Bose–Bose mixture on the Lieb lattice at filling 1/2 + 1/4

Each site of the infinite Lieb lattice (A sites at the corners of squares and B sites on their edges) holds any number of bosons a and b, with n = n_a + n_b. An A site (1/3 of all) has 4 neighbours, and a B site has 2 neighbours.
H = −Σ_⟨ij⟩ K_ij + Σ u_i, with K_ij = a_i†a_j + ½b_i†b_j + h.c. and u = 8n_a(n_a − 1) + 16n_b(n_b − 1) + 8n_a n_b.
Bound e, the lowest energy per site at mean density ⟨n_a⟩ = 1/2 and ⟨n_b⟩ = 1/4.

Bounds and percentage ranges are rounded outwards (lower ends down, upper ends up). Gaps and other percentages come from the printed numbers.

Anderson's bound writes H as a sum of overlapping cluster Hamiltonians h, each at least its lowest level. A chemical potential handles the density: replacing u by v = u − 0.57n_a − 0.94n_b shifts e by −0.52. Each h conserves N = Σ n, so small N can be diagonalized (levels at or near the minimum are rounded down, to certified floors). For the tail of large N, h is bounded by a sum of one-site floors, since K_ij ≤ κ_i + κ_j with κ = n_a + ½n_b, and minimizing over the composition gives u ≥ 7n² − 8n_a − 16n_b. Of the coefficients of n_a and n_b, the lower is used for n.
A bond, from A to B, has h = −K₁₂ + ¼v₁ + ½v₂. On |0, ab⟩, |b, a⟩, |a, b⟩, |ab, 0⟩ it is [3.245, −1/2, −1, 0; −1/2, −0.52, 0, −1; −1, 0, −0.6125, −1/2; 0, −1, −1/2, 1.6225]. For N = 0…5 the lowest levels, with their (N_a, N_b), are 0, −1.2163 (1, 0), −1.215 (1, 1), 0.551 (2, 1), 3.911 (2, 2), 9.617 (3, 2). For whole n the floor is 1.75n² − 4.735n ≥ 8n − 22.94 on A and 3.5n² − 8.97n ≥ 8n − 19.94 on B, so h ≥ 8N − 42.88, which is at least 5.12 from N = 6 on. So e ≥ 0.52 + 4/3 × (−1.2163) ≥ −1.102.

For the star of bonds around an A site, let h be u − 0.27n_a − 0.81n_b at the centre, plus the mean of 2u − 0.54n_a − 1.62n_b − 4K over its 4 neighbours. For N = 0…6 the lowest levels, with their (N_a, N_b), are 0, −2.204 (1, 0), −3.123 (2, 0), −3.5177 (3, 0), −3.5174 (2, 2), −3.042 (1, 4), −0.214 (2, 4), and none is below 3.184 from there to N = 12. For whole n the floor is 7n² − 18.81n ≥ 9n − 27.62 on the centre and 3.5n² − 8.905n ≥ 9n − 22.215 on each of 4 tips, so h ≥ 9N − 116.48, which is at least 0.52 from N = 13 on. The stars add up to H with u replaced by u − 0.27n_a − 0.81n_b, so e ≥ 0.3375 + 1/3 × (−3.5177) ≥ −0.836.

Trial states bound e from above. The best Gutzwiller product of one-site states that was found has probabilities P(0), P(1), … ≈ 0.306, 0.660, 0.034, <0.001, … with |⟨a⟩| = 0.56 and |⟨b⟩| = 0.35 on A, and 0.255, 0.729, 0.016, <0.001, … with |⟨a⟩| = 0.46 and |⟨b⟩| = 0.34 on B. From its unrounded amplitudes, on-site energy 0.235 and hopping −0.8457 give e ≤ −0.610. Products of clusters of 2 and 1 sites, holding 1/4 of the bonds, give −0.635. Those of 3 sites, holding 1/2 of the bonds, give −0.661.

In the table, a cluster's bonds first have equal weights within a class, each with its share of its ends. Then each u, n_a, n_b and bond gets its own weight. The chemical potential is optimized for every entry. Sectors up to the listed N (lower for a row's smaller clusters) are certified one by one, on symmetric states, which hold the lowest level by Perron–Frobenius. Gaps from the reweighted bounds to −0.661 are relative to T = 0.894, the size of the hopping energy in the cluster product.
clusters | sites | N ≤ | states in the largest sector | e ≥ (equal) | e ≥ (reweighted) | gap | seconds
bonds | 2 | 18 | 100 | −1.101 | −1.101 | 49% | 1
pairs of adjacent bonds | 3, 3 | 10 | 225 | −0.942 | −0.928 | 30% | 2
stars | 5, 3 | 15 | 8579 | −0.884 | −0.836 | 20% | 10

Once averaged over the lattice's symmetries, a state has the same ⟨n⟩, ⟨u⟩ and ⟨K⟩ throughout each class, and reweighting exploits that. The optimum of the equally weighted stars has these uncertified averages:
part | averages | its best share of the class's u or K
α: 1 A site of degree 4 | ⟨n⟩ = 0.75, ⟨u⟩ = 0.42 | 0.99
β: 4 B sites of degree 1 | ⟨n⟩ = 0.81, ⟨u⟩ = 0.17 | 1.00
4 bonds α–β | ⟨K⟩ = 0.76 | 1.00
γ: 1 B site of degree 2 | ⟨n⟩ = 0.67, ⟨u⟩ = 0.14 | <0.01
δ: 2 A sites of degree 1 | ⟨n⟩ = 0.67, ⟨u⟩ = 0.28 | 0.01
2 bonds γ–δ | ⟨K⟩ = 1.00 | <0.01
After reweighting, and leaving out any cluster whose bonds get almost no weight, ⟨u⟩ = 0.40 on A sites, ⟨u⟩ = 0.16 on B sites and ⟨K⟩ = 0.81 on bonds. Leaving the weights of n, of u or of the bonds unoptimized gives −0.864, −0.863 or −0.865. With all weights free, also making equivalent sites agree on every P(n) up to n = 4 adds nothing visible. Thus −0.836 ≤ e ≤ −0.661, and the Gutzwiller bound is too high by 5.7% to 26% of T.

With the hopping scaled by s, using reweighted pairs of adjacent bonds:
s | e ≥ | Gutzwiller e ≤
1/4 | −0.183 | −0.115
1/2 | −0.397 | −0.252
3/4 | −0.647 | −0.415
5/4 | −1.236 | −0.838
3/2 | −1.567 | −1.097
2 | −2.277 | −1.688
As e is concave in s, the true hopping energy at s = 1 is at least (−2.277 + 0.661)/1 = −1.616 and at most (−0.661 + 0.183)/0.75 < −0.637.